When does the finite-range well √r (1 − r) first bind in two dimensions, |m| = 1? Pointwise and averaged bounds

Take H = −∇² − g v(r) (ħ = 1, mass ½) in the continuum in two dimensions, with v(r) = √r (1 − r) for r < 1 and v = 0 beyond. Bound states with |m| = 1 appear at g = g₁, g₂, …. Write the radial function at zero energy as r f, and bound g₁ by iterating from f₀ = 1. Compare the start 1 − r²/2, and the case of |m| = 2.

Bounds are rounded outwards (lower ones down, upper ones up), and Temple's parameter ρ is rounded down. Errors and gaps come from the printed numbers.

Let h = Gf be the bounded solution of −h″ − 3h′/r = v f on r ≤ 1 with h′(1) = −2h(1), which joins on to the radial function 1/r outside. G has a positive kernel and eigenvalues 1/gⱼ, so g₁ lies between the extremes of f/Gf for any positive f (Collatz–Wielandt). Put fₙ₊₁ = Gfₙ.

v f₀ = √r − r^(3/2)
f₁ = 2/35 − 4r^(5/2)/45 + 4r^(7/2)/77
f₀/f₁ has its minimum 1/(2/35) = 35/2 = 17.5 at r = 0, and has its maximum 1/(2/99) = 99/2 = 49.5 at r = 1.
v f₁ = 2√r/35 − 2r^(3/2)/35 − 4r³/45 + 488r⁴/3465 − 4r⁵/77
f₂ = 874/363825 − 8r^(5/2)/1575 + 8r^(7/2)/2695 + 4r⁵/1575 − 61r⁶/20790 + 4r⁷/4851
f₁/f₂ has its minimum (2/35)/(874/363825) = 10395/437 ≈ 23.787 at r = 0, and has its maximum (2/99)/(1/1386) = 28 at r = 1. Then f₃ and f₄ are found in the same way, but not written out.

G is symmetric, so aᵢ₊ⱼ = ∫₀¹ r³ v fᵢ fⱼ dr depends only on i + j, and each aₖ/aₖ₊₁ is a Rayleigh quotient above g₁.
a₀ = 2/9 − 2/11 = 4/99 ≈ 0.04040404
a₁ = 4/315 − 4/385 − 4/315 + 61/3465 − 4/693 = 1/693 ≈ 0.001443001, a₀/a₁ = 28
a₂ ≈ 0.000054484068, a₁/a₂ = 22713075/857588 ≈ 26.48483
a₃ ≈ 2.0765836×10⁻⁶, a₂/a₃ ≈ 26.23736
a₄ ≈ 7.9289505×10⁻⁸, a₃/a₄ ≈ 26.18989

Temple's inequality needs a number ρ ≤ g₂. Here Tr G = ∫₀¹ r v dr/2 = 2/35 ≈ 0.057143, so g₁ ≤ a₁/a₂ ≤ 26.49 gives g₂ ≥ 1/(2/35 − 1/26.49) ≥ 51.5. With ρ = 51.5, g₁ ≥ (ρaₖ₊₁ − aₖ)/(ρaₖ₊₂ − aₖ₊₁) if the numerator is positive, and k = 0 gives about 0.0339105/0.00136293. The row for fₙ gives the extremes of fₙ₋₁/fₙ, and then Temple's lower and Rayleigh's upper bound from the unrounded moments up to a₂ₙ, each pair with its relative gap.

iterate | least ratio | greatest | gap/g₁ | Temple | Rayleigh | gap/g₁
f₁ | 17.5 | 49.5 | 122% | 24.8 | 26.49 | 6.5%
f₂ | 23.7 | 28.0 | 16% | 26.140 | 26.190 | 0.19%
f₃ | 25.59 | 26.49 | 3.4% | 26.1763 | 26.17835 | 0.0078%
f₄ | 26.04 | 26.238 | 0.76% | 26.177761 | 26.177849 | 0.00034%

A validated node count gives 26.1778264 < g₁ < 26.1778265, and g₂ ≈ 125.8. Measured from the middle of that interval, the last step divided the least ratio's error by 4.3 and Rayleigh's by 23. Knowing g₂ ≥ 125 would raise Temple's bound at f₂ to 26.17731, and cut its error from 0.14% to 0.0020%.

Starting instead from f₀ = 1 − r²/2:
v f₀ = √r − r^(3/2) − r^(5/2)/2 + r^(7/2)/2
f₁ = 163/3465 − 4r^(5/2)/45 + 4r^(7/2)/77 + 2r^(9/2)/117 − 2r^(11/2)/165
f₀/f₁ has an interior minimum just above 21.2 at r ≈ 0.049, and has its maximum (1/2)/(97/6435) = 6435/194 ≈ 33.170 at r = 1.
v f₁ = 163√r/3465 − 163r^(3/2)/3465 − 4r³/45 + 488r⁴/3465 − 314r⁵/9009 − 188r⁶/6435 + 2r⁷/165
f₂ = 11941/6306300 − 652r^(5/2)/155925 + 652r^(7/2)/266805 + 4r⁵/1575 − 61r⁶/20790 + 314r⁷/567567 + 47r⁸/128700 − 2r⁹/16335
f₁/f₂ has its minimum (163/3465)/(11941/6306300) = 296660/11941 ≈ 24.844 at r = 0, and has its maximum (97/6435)/(24853/44594550) = 672210/24853 ≈ 27.047 at r = 1.
a₀ = 2/9 − 2/11 − 2/13 + 2/15 + 1/34 − 1/38 = 47779/2078505 ≈ 0.02298720
a₁ = 38527/44594550 ≈ 0.0008639397, a₀/a₁ ≈ 26.60741
a₂ ≈ 0.00003290092, a₁/a₂ ≈ 26.25883
So a₁/a₂ gives g₁ ≤ 26.259, an error of 0.31% instead of 1.2%, and f₁/f₂ lies between 24.8 and 27.05, a gap of 8.6% instead of 16%.

For |m| = 2, the radial function is r²f, −h″ − 5h′/r = v f with h′(1) = −4h(1), and aᵢ₊ⱼ = ∫₀¹ r⁵ v fᵢ fⱼ dr. From f₀ = 1:
v f₀ = √r − r^(3/2)
f₁ = 1/35 − 4r^(5/2)/65 + 4r^(7/2)/105
f₀/f₁ has its minimum 1/(1/35) = 35 at r = 0, and has its maximum 1/(1/195) = 195 at r = 1.
v f₁ = √r/35 − r^(3/2)/35 − 4r³/65 + 136r⁴/1365 − 4r⁵/105
f₂ = 76/143325 − 4r^(5/2)/2275 + 4r^(7/2)/3675 + 4r⁵/2925 − 34r⁶/20475 + 4r⁷/8085
f₁/f₂ has its minimum (1/35)/(76/143325) = 4095/76 ≈ 53.882 at r = 0, and has its maximum (1/195)/(2/32175) = 165/2 = 82.5 at r = 1.
a₀ = 2/13 − 2/15 = 4/195 ≈ 0.02051282
a₁ = 2/455 − 2/525 − 4/585 + 68/6825 − 4/1155 = 8/32175 ≈ 0.0002486402, a₀/a₁ = 165/2 = 82.5
a₂ ≈ 3.4362964×10⁻⁶, a₁/a₂ = 11705850/161779 ≈ 72.35704
a₃ ≈ 4.9118624×10⁻⁸, a₂/a₃ = 22649060/323747 ≈ 69.95913
a₄ ≈ 7.0921646×10⁻¹⁰, a₃/a₄ ≈ 69.25759
Tr G² = 1/4095 ≈ 0.00024420 and g₁ ≤ a₁/a₂ ≤ 72.36 allow ρ = 137. Temple's quotient at f₂ is about (3.29296×10⁻⁶)/(4.80440×10⁻⁸), so the moments give 68.54 ≤ g₁ ≤ 69.26, while f₁/f₂ lies between 53.8 and 82.5. These gaps are 1.0% and 42% of the node count's g₁ ≈ 68.93.